A particle in a wavy disc with the harmonics 1 and 4

A hard wall follows (1.5ρ cos t, ρ sin t), with ρ = 1 + 0.2 cos t + 0.05 cos 4t. Bound the lowest eigenvalue λ of the continuum −∇² inside.

Bounds, including those on the sums u and v, are rounded outwards (lower ones down, upper ones up). Percentages come from the printed bounds.

The area is 1.531875π, so Faber–Krahn gives λ ≥ 3.775. In polar coordinates, these two sums solve −∇²ψ = k²ψ exactly, for k = 1.99 and 2.05:

u = J₀(1.99r) + 0.41 J₁(1.99r) cos θ + 0.53 J₂(1.99r) cos 2θ + 0.13 J₃(1.99r) cos 3θ + 0.78 J₄(1.99r) cos 4θ
v = J₀(2.05r) + 0.49 J₁(2.05r) cos θ + 0.44 J₂(2.05r) cos 2θ + 0.19 J₃(2.05r) cos 3θ + 0.54 J₄(2.05r) cos 4θ

Along the part of the wall that symmetry doesn't repeat, with each term rounded to four decimals and left out if that gives zero:

t | r, θ | u on the wall | v on the wall
0° | 1.875, 0.0° | −0.4007 + 0.0168 + 0.2240 + 0.0536 + 0.1873 = 0.0810 | −0.4027 − 0.0024 + 0.1761 + 0.0801 + 0.1390 = −0.0099
15° | 1.793, 10.1° | −0.3885 + 0.0439 + 0.2235 + 0.0443 + 0.1274 = 0.0506 | −0.3978 + 0.0309 + 0.1786 + 0.0667 + 0.0950 = −0.0266
30° | 1.598, 21.1° | −0.3150 + 0.1030 + 0.1904 + 0.0200 + 0.0124 = 0.0108 | −0.3390 + 0.1053 + 0.1566 + 0.0305 + 0.0093 = −0.0373
45° | 1.391, 33.7° | −0.1720 + 0.1433 + 0.0969 − 0.0067 − 0.0565 = 0.0050 | −0.2059 + 0.1599 + 0.0814 − 0.0103 − 0.0430 = −0.0179
60° | 1.232, 49.1° | −0.0236 + 0.1366 − 0.0332 − 0.0227 − 0.0516 = 0.0055 | −0.0606 + 0.1575 − 0.0283 − 0.0354 − 0.0395 = −0.0063
75° | 1.121, 68.1° | 0.0934 + 0.0843 − 0.1534 − 0.0199 + 0.0016 = 0.0060 | 0.0567 + 0.0987 − 0.1313 − 0.0311 + 0.0013 = −0.0057
90° | 1.050, 90.0° | 0.1726 − 0.1974 + 0.0310 = 0.0062 | 0.1369 − 0.1696 + 0.0238 = −0.0089
105° | 1.013, 111.9° | 0.2146 − 0.0880 − 0.1364 + 0.0156 + 0.0011 = 0.0069 | 0.1797 − 0.1043 − 0.1174 + 0.0245 + 0.0009 = −0.0166
120° | 1.002, 130.9° | 0.2269 − 0.1549 − 0.0266 + 0.0140 − 0.0252 = 0.0342 | 0.1923 − 0.1837 − 0.0229 + 0.0220 − 0.0194 = −0.0117
135° | 1.031, 146.3° | 0.1945 − 0.1954 + 0.0742 + 0.0034 − 0.0204 = 0.0563 | 0.1592 − 0.2311 + 0.0639 + 0.0054 − 0.0157 = −0.0183
150° | 1.116, 158.9° | 0.0988 − 0.2116 + 0.1570 − 0.0097 + 0.0039 = 0.0384 | 0.0621 − 0.2479 + 0.1344 − 0.0153 + 0.0030 = −0.0637
165° | 1.224, 169.9° | −0.0162 − 0.2067 + 0.2171 − 0.0230 + 0.0401 = 0.0113 | −0.0532 − 0.2386 + 0.1847 − 0.0358 + 0.0307 = −0.1122
180° | 1.275, 180.0° | −0.0667 − 0.1999 + 0.2391 − 0.0291 + 0.0605 = 0.0039 | −0.1033 − 0.2288 + 0.2027 − 0.0452 + 0.0462 = −0.1284

A fine grid with a bound on the second derivative proves u ≥ 0.0037 and v ≤ −0.0057 on the whole wall. As v(0) = 1, a nodal domain of v lies inside, so λ ≤ 2.05² = 4.2025. If u were negative somewhere inside, that nodal domain would have the level 1.99², and so by Faber–Krahn an area of at least 1.460π. For r ≤ 0.3, |Jₘ(x)| ≤ (x/2)ᵐ/m! gives u ≥ J₀(0.597) − 0.147 > 0. The remaining area 1.441875π is too small. So u is positive, and by Barta λ ≥ 1.99² = 3.9601. Linear programs for the coefficients, which must leave a margin for the gaps in the grid, give:

highest order | lower | upper | gap/upper | time
0 | 1.64 | 5.76 | 72% | 0.3 s
1 | 2.25 | 5.25 | 57% | 0.3 s
2 | 3.49 | 4.46 | 22% | 0.5 s
4 | 3.98 | 4.16 | 4.3% | 0.7 s
7 | 4.050 | 4.087 | 0.91% | 1.0 s
11 | 4.062 | 4.074 | 0.29% | 1.3 s
17 | 4.0644 | 4.0716 | 0.18% | 1.9 s

The best lower bound, 4.0644, beats Faber–Krahn by 7.7%.